Exactly solvable pieces for the spin-1/2 Heisenberg model on a bond-depleted simple cubic lattice, J = (1, 1)

Spins 1/2 sit on an infinite simple cubic lattice with 1/4 of its bonds removed. Its 3D cell has four sites (A1, A2, B1, B2), and B1(−1,1,0) is B1 shifted by (−1,1,0) cells. Each cell's nine bonds form two symmetry classes:
class 1, J₁ = 1: A1–B1, A1–B1(−1,1,0), A1–B2, A1–B2(0,−1,−1), A2–B1, A2–B1(0,1,1), A2–B2, A2–B2(1,−1,0) (making sheets)
class 2, J₂ = 1: A1–A2(−1,0,0) (making dimers)
H = Σ J Sᵢ·Sⱼ counts each bond once, with ħ = 1. Bound the ground-state energy per site, e.

Decimal bounds are rounded outwards (lower ones down, upper ones up). Gaps and percentages come from the printed numbers.

Let cₖ be the mean of ⟨S·S⟩ over class k. The classes have 2 and 1/4 bonds per site, so e = 2c₁ + (1/4)c₂. An operator inequality on a small piece, averaged over its symmetry copies, constrains c₁ and c₂ in any state. Minimizing e under such constraints gives a lower bound. A piece's sites are numbered as listed, and a sum of spins shares its letter with its quantum number.

Single bonds allow −3/4 ≤ c₁, c₂ ≤ 1/4, so e ≥ −27/16, with the optimum c = (−3/4, −3/4).

Stars.
(a) On the four-arm star {A1, B1, B2, B1(−1,1,0), B2(0,−1,−1)}, K = S₂+S₃+S₄+S₅ and T = S₁+K give S₁·K = (1/2)T(T+1) − (1/2)K(K+1) − 3/8, with minimum −3/2 at (K, T) = (2, 3/2) (next −1 at (1, 1/2), then 0 at (0, 1/2)). Its four bonds of class 1 give 4c₁ ≥ −3/2, which the last optimum's −3 violates.
(b) On the five-arm star {A1, B1, B2, A2(−1,0,0), B1(−1,1,0), B2(0,−1,−1)}, K = S₂+…+S₆ and T = S₁+K give S₁·K = (1/2)T(T+1) − (1/2)K(K+1) − 3/8, with minimum −7/4 at (K, T) = (5/2, 2) (next −5/4 at (3/2, 1), then −3/4 at (1/2, 0)). Its bonds 1–2, 1–3, 1–5, 1–6 (class 1) and 1–4 (class 2) give 4c₁ + c₂ ≥ −7/4, which the last optimum's −15/4 violates.
By (a) and (b), e = (1/4)(4c₁) + (1/4)(4c₁ + c₂) ≥ −3/8 − 7/16 = −13/16, now at c = (−3/8, −1/4).

Complete multipartite pieces.
(c) On the square {A1, A2, B1, B2} (opposite corners first), K = S₁+S₂, L = S₃+S₄ and T = K+L give K·L = (1/2)T(T+1) − (1/2)L(L+1) − (1/2)K(K+1), with minimum −2 at (K, L, T) = (1, 1, 0) (next −1 at (1, 1, 1)). Its four bonds of class 1 give 4c₁ ≥ −2, which the last optimum's −3/2 satisfies.
They gain nothing, as c = (−3/8, −1/4) still satisfies the one inequality kept for these pieces.

Trial states give upper bounds.
Put B1 and B2 down and A1 and A2 up, reversing with each step along the first, second or third axis. Then 8 of 8 and 1 of 1 bonds are antiparallel, so c = (−1/4, −1/4) and e ≤ −9/16 = −0.5625.
On each antiparallel bond, with i up and j down, now apply exp(−2iθ SˣᵢSʸⱼ), and write s = sin θ, u = cos θ. These gates commute, and a partner of spin S shortens a site's mean spin by u^(2S). Summing 2S over a site's partners gives m = 5 (A1, A2) and 4 (B1, B2). With g = uᵐ⁻¹, a gated bond's ⟨S·S⟩ is multiplied by gᵢgⱼ + s(gᵢ + gⱼ):
  c₁ = −(1/4)u⁷ − (1/4)su³ − (1/4)su⁴
  c₂ = −(1/4)u⁸ − (1/2)su⁴
At s = 0.23, c ≈ (−0.3113, −0.3043) and e ≤ −0.6986.
Or isolate the square {A1, A2, B1, B2}, repeated in every cell. Rotation-averaged ground states make all other bonds vanish. On {A1, A2, B1, B2}, the levels are those of (c). So e ≤ (−2)/4 = −1/2 = −0.5.

Each row keeps the pieces above it, except in the last column. Gaps run from the exact fractions above to the −0.6986 of the gated state, relative to its magnitude.
pieces added | inequalities kept for these pieces (the strongest for each left side) | e ≥ | gap | e ≥ from these and single bonds
single bonds | 4 | −1.6875 | 142% | −1.6875
stars | 5 | −0.8125 | 16% | −0.8125
complete multipartite pieces | 1 | −0.8125 | 16% | −1.1875
The last column also rests on:
  for complete multipartite pieces, e = (1/4)c₂ + (1/2)(4c₁) ≥ −3/16 − 1 = −19/16
Of the inequalities kept in all rows together, three aren't printed above, as no bound in the table needs them.

So −0.8125 ≤ e ≤ −0.6986. The gated state leaves slack 0.2548 in (a) and 0.2005 in (b). Multiplied by 1/4 and 1/4, that is 56% and 44% of the gap of 0.1139. With e ≤ −0.6986, the inequalities above force −0.375 ≤ c₁ ≤ −0.261; −0.706 ≤ c₂ ≤ 0.206. Separable pairs have c₁ ≥ −1/4, so there are entangled bonds in class 1.